Replacing the long-range repulsion in dodecahexaene by a short-range lower bound

The molecule is C₁₂H₁₄, with the SMILES C=CC=CC=CC=CC=CC=C. Its 12 carbons, numbered in that order, have one π orbital each, and the 11 bonds are 1–2–…–12. The Hamiltonian is H = −Σ tᵢⱼhᵢⱼ + U Σ nᵢ↑nᵢ↓ + Σ Vᵢⱼ(nᵢ − 1)(nⱼ − 1), where hᵢⱼ = Σσ (c†ᵢσ cⱼσ + h.c.) hops along a bond. The hopping tᵢⱼ is 2.2 eV on 2–3, 4–5, 6–7, 8–9 and 10–11, and 2.6 eV on the other bonds, with U = 8 eV. The geometry is idealized as flat, with bonds of 1.4 Å and 120° angles; 1–2–3–4, 2–3–4–5, 3–4–5–6, 4–5–6–7, 5–6–7–8, 6–7–8–9, 7–8–9–10, 8–9–10–11 and 9–10–11–12 are trans. The last sum has each pair of atoms once. At r Å apart, Vᵢⱼ is the screened form U/(2√(1 + 0.6117r²)) rounded to 0.01 eV, which at the shortest distances gives 2.70 eV at 1.40 Å, 1.87 eV at 2.42 Å and 1.31 eV at 3.70 Å.

E₀ is the lowest energy of this finite Pariser–Parr–Pople model with 12 π electrons. How much of the repulsion can a short-range model keep, while staying below it as an operator?

Bounds are rounded outwards (lower ones down, upper ones up), and the uniform repulsion W is rounded down. Errors come from the printed numbers.

Up to one-body terms the repulsion is ½Σᵢⱼ Vᵢⱼnᵢnⱼ, with Vᵢᵢ = U. Its rows for inequivalent atoms are:
atom 1: 8.00, 2.70, 1.87, 1.31, 1.02, 0.82, 0.69, 0.59, 0.52, 0.46, 0.42, 0.38
atom 2: 2.70, 8.00, 2.70, 1.87, 1.31, 1.02, 0.82, 0.69, 0.59, 0.52, 0.46, 0.42
atom 3: 1.87, 2.70, 8.00, 2.70, 1.87, 1.31, 1.02, 0.82, 0.69, 0.59, 0.52, 0.46
atom 4: 1.31, 1.87, 2.70, 8.00, 2.70, 1.87, 1.31, 1.02, 0.82, 0.69, 0.59, 0.52
atom 5: 1.02, 1.31, 1.87, 2.70, 8.00, 2.70, 1.87, 1.31, 1.02, 0.82, 0.69, 0.59
atom 6: 0.82, 1.02, 1.31, 1.87, 2.70, 8.00, 2.70, 1.87, 1.31, 1.02, 0.82, 0.69

Put xᵢ = nᵢ − 1, so that Σxᵢ = 0; all eigenvalues below are on such neutral vectors. If V − W is positive semidefinite on them, dropping ½x·(V − W)x can only lower the energy. This is Onsager's argument, and it leaves the repulsion W and a one-body potential. The simpler model's ground state, tried in the full H, also gives an upper bound. A uniform on-site W can be as large as V's least eigenvalue, 4.851 eV, whose charge pattern is (0.09, −0.26, 0.38, −0.41, 0.31, −0.12, −0.12, 0.31, −0.41, 0.38, −0.26, 0.09). With W = 4.85 eV, the dropped term's mean in H's numerical ground state is spread over V's eigenvectors as follows.

eigenvalue v | ⟨x²⟩ along it | ½(v − 4.85)⟨x²⟩
4.851 | 0.5508 | 0.0003
4.858 | 0.5747 | 0.002
4.893 | 0.5209 | 0.011
4.981 | 0.4674 | 0.031
5.157 | 0.4244 | 0.065
5.463 | 0.4827 | 0.148
5.920 | 0.2533 | 0.136
6.701 | 0.1945 | 0.180
7.799 | 0.1290 | 0.190
9.954 | 0.0723 | 0.185
13.115 | 0.0269 | 0.111

A small semidefinite program then chooses, for each of three ranges, a W that is positive semidefinite on neutral vectors and makes that mean nearly least, and V − W ⪰ 0 is checked exactly after rounding. The table has one entry of each symmetry class where some W isn't 0.

atom or pair | V | W on-site | W up to one bond | W up to two bonds
1 | 8.00 | 5.90 | 6.09 | 7.11
2 | 8.00 | 4.36 | 5.21 | 6.83
3 | 8.00 | 5.11 | 5.21 | 6.37
4 | 8.00 | 4.71 | 5.45 | 5.68
5 | 8.00 | 4.91 | 4.92 | 6.02
6 | 8.00 | 4.82 | 5.23 | 6.33
1–2 | 2.70 | 0 | 0.46 | 1.73
2–3 | 2.70 | 0 | 0.20 | 1.36
3–4 | 2.70 | 0 | 0.30 | 0.78
4–5 | 2.70 | 0 | 0.32 | 0.74
5–6 | 2.70 | 0 | 0.02 | 0.99
6–7 | 2.70 | 0 | 0.41 | 1.15
1–3 | 1.87 | 0 | 0 | 0.78
2–4 | 1.87 | 0 | 0 | 0.29
3–5 | 1.87 | 0 | 0 | 0.25
4–6 | 1.87 | 0 | 0 | 0.22
5–7 | 1.87 | 0 | 0 | 0.41

Each interacting model's energy is certified by Barta's inequality in Lieb's cone of spin-reflection-positive states, in about 5.8 s. The best determinant found, which breaks spin symmetry with |n↑ − n↓| up to 0.52, gives −20.022 eV, which is 2.716 eV above the last row's upper bound. Errors are measured from that bound, as shares of this correlation energy.

W | largest eigenvalue of V − W | dropped term's mean in H's state | Σ⟨nᵢ↑nᵢ↓⟩ in the simpler model | E₀ ≥ | E₀ ≤ | lower bound's error
none (Hartree) | 13.12 | 10.024 | 3.00 | −35.982 | −19.476 | 488%
uniform on-site | 8.27 | 1.059 | 1.99 | −23.885 | −22.634 | 42%
on-site | 8.19 | 0.878 | 1.96 | −23.694 | −22.646 | 35%
up to one bond | 7.22 | 0.616 | 1.93 | −23.403 | −22.682 | 24%
up to two bonds | 4.28 | 0.212 | 1.88 | −22.958 | −22.731 | 8.1%
all of V | 0.00 | 0.000 | 1.85 | −22.739 | −22.738 | –

Cutting V off in the fluctuations x, while keeping the one-body potential, isn't safe. Taking U alone or U and the bonds' Vᵢⱼ as W leaves least eigenvalues of −3.15 and −3.52 eV in V − W, and gives energies of about −18.570 and −22.634 eV, both above E₀.